The equation of state of the t–J model on the tetramerized chain

Spin-½ electrons move on an infinite one-dimensional lattice with sites A, B, C and D in each cell, and the operators c are projected so that no site is doubly occupied. Each cell's bonds, with the far end's cell offset in brackets, are of three types:
  α (in tetramers): A–B, C–D, with t = 1, J = 0.4
  β (in tetramers): B–C, with t = 1, J = 0.4
  γ (between tetramers): D–A(1), with t = 0.8, J = 0.26
Each site has two bonds.

  H = Σ_bonds [−t T_ij + J(S_i·S_j − (1/4) n_i n_j)],

with T_ij = Σ_σ (c†_iσ c_jσ + h.c.), n_i = n_i↑ + n_i↓ and S_i the spin at i. Let e(n) be the ground-state energy per site at n electrons per site. What do bounds on it prove about the chemical potential, the charge gap at n = 3/4 and phase separation?

Bounds are rounded outwards (lower ones down, upper ones up), and the lines' intercepts down. Percentages come from the printed numbers.

Lower bounds come from Anderson's argument. In a symmetry-averaged state equivalent terms have equal means, so one cell of H − μ Σ n_i has the same mean as any cluster operator h with the same total coefficient for each type of term. That mean is at least the lowest level of h over all particle numbers. The equivalent sites are A ~ D and B ~ C. The coefficients are optimized on the sites A0 B0 C0 D0 A1, and then on B0 C0 D0 A1 B1 C1 D1 A2 B2 C2, there with T_ij and S_i·S_j allowed on further pairs, in 5 s a point. Sites are named by position, so B1 is site B of cell 1. Upper bounds are from matrix-product states of bond dimension up to 56. The gap between the two is given relative to the energy that the upper bound gains over uncorrelated sites, filled at random.

At n = 3/4, with sites numbered from 1 as listed, the coefficients on five sites, at μ = 0.8, round to
  h = −0.74 T_12 − 1.26 T_34 − T_23 − 0.8 T_45 + 0.17 S_1·S_2 + 0.63 S_3·S_4 + 0.4 S_2·S_3 + 0.26 S_4·S_5 − 0.11 n_1 n_2 − 0.09 n_3 n_4 − 0.1 n_2 n_3 − 0.065 n_4 n_5 − 0.26 n_1 − 1.03 n_4 − 0.31 n_5 − 0.7 n_2 − 0.9 n_3.
With 0, 1, 2, … electrons the lowest levels are about 0.00, −2.65, −4.18, −4.764, −4.762, −4.26. The proved minimum gives e ≥ [−4.7637 + 0.8 × 3]/4 ≥ −0.5910. A separate certificate, not shown, has less rounded coefficients, and its own minimum over all particle numbers gives −0.5906.

The table's other lower bounds, including all those on 10 sites, come from separate certificates that are not shown. Unless stated otherwise, what follows uses the better lower bound in each row. Each certificate holds at every density, as a line of slope μ below e(n).
n | lower bound, 5 sites | lower bound, 10 sites | upper bound | uncorrelated sites | gap | the better bound's line
1/8 | −0.2382 | −0.2350 | −0.2324 | −0.0014 | 1.1% | −0.0134 − 1.773n
1/4 | −0.4532 | −0.4391 | −0.4346 | −0.0057 | 1.0% | −0.0784 − 1.443n
3/8 | −0.6114 | −0.5840 | −0.5751 | −0.0128 | 1.6% | −0.2375 − 0.924n
1/2 | −0.6789 | −0.6571 | −0.6483 | −0.0228 | 1.4% | −0.5406 − 0.233n
5/8 | −0.6777 | −0.6494 | −0.6393 | −0.0356 | 1.7% | −0.9001 + 0.401n
3/4 | −0.5906 | −0.5686 | −0.5615 | −0.0513 | 1.4% | −1.2556 + 0.916n
7/8 | −0.4407 | −0.4292 | −0.4240 | −0.0699 | 1.5% | −1.5326 + 1.261n
Exactly, e(0) = 0.

Since e is convex, its slopes on either side of n lie between those of any chords to a lower and a higher density. The best chords give:
  n = 1/8: μ ≥ (−0.2350 − 0)/0.125 ≥ −1.88 and μ ≤ (−0.4346 + 0.2350)/0.125 ≤ −1.59
  n = 1/4: μ ≥ (−0.4391 + 0.2324)/0.125 ≥ −1.66 and μ ≤ (−0.5751 + 0.4391)/0.125 ≤ −1.08
  n = 3/8: μ ≥ (−0.5840 + 0.4346)/0.125 ≥ −1.20 and μ ≤ (−0.6483 + 0.5840)/0.125 ≤ −0.51
  n = 1/2: μ ≥ (−0.6571 + 0.5751)/0.125 ≥ −0.66 and μ ≤ (−0.6393 + 0.6571)/0.125 ≤ 0.15
  n = 5/8: μ ≥ (−0.6494 + 0.6483)/0.125 ≥ −0.01 and μ ≤ (−0.5615 + 0.6494)/0.125 ≤ 0.71
  n = 3/4: μ ≥ (−0.5686 + 0.6393)/0.125 ≥ 0.56 and μ ≤ (−0.4240 + 0.5686)/0.125 ≤ 1.16
  n = 7/8: μ ≥ (−0.4292 + 0.5615)/0.125 ≥ 1.05
The charge gap at n = 3/4, the jump of the slope, is at most 1.16 − 0.56 = 0.6. Chords cannot show that it is positive.

If two densities coexist, e is linear between them. That rules out these pairs, and any that enclose them:
  0 and 1/4: mixed with weights 1/2 and 1/2, they have energy at least −0.2196, but e(1/8) ≤ −0.2324;
  1/8 and 3/8: mixed with weights 1/2 and 1/2, they have energy at least −0.4095, but e(1/4) ≤ −0.4346;
  1/4 and 1/2: mixed with weights 1/2 and 1/2, they have energy at least −0.5481, but e(3/8) ≤ −0.5751;
  3/8 and 5/8: mixed with weights 1/2 and 1/2, they have energy at least −0.6167, but e(1/2) ≤ −0.6483;
  1/2 and 3/4: mixed with weights 1/2 and 1/2, they have energy at least −0.6129, but e(5/8) ≤ −0.6393;
  5/8 and 7/8: mixed with weights 1/2 and 1/2, they have energy at least −0.5393, but e(3/4) ≤ −0.5615.

At a given μ the density minimizes e − μn. A line a + sn and a trial value Φ of e − μn then require a + (s − μ)n ≤ Φ.
  At μ = −1.2 the state with n = 1/4 reaches −0.1346, so n ≥ (−0.1346 + 0.0784)/(−1.443 + 1.2) ≥ 0.23 and n ≤ (−0.1346 + 0.2375)/(−0.924 + 1.2) ≤ 0.38.
  At μ = −0.6 the state with n = 3/8 reaches −0.3501, so n ≥ (−0.3501 + 0.2375)/(−0.924 + 0.6) ≥ 0.34 and n ≤ (−0.3501 + 0.5406)/(−0.233 + 0.6) ≤ 0.52.
  At μ = 0 the state with n = 1/2 reaches −0.6483, so n ≥ (−0.6483 + 0.5406)/(−0.233) ≥ 0.46 and n ≤ (−0.6483 + 0.9001)/0.401 ≤ 0.63.
  At μ = 0.7 the state with n = 3/4 reaches −1.0865, so n ≥ (−1.0865 + 0.9001)/(0.401 − 0.7) ≥ 0.62 and n ≤ (−1.0865 + 1.2556)/(0.916 − 0.7) ≤ 0.79.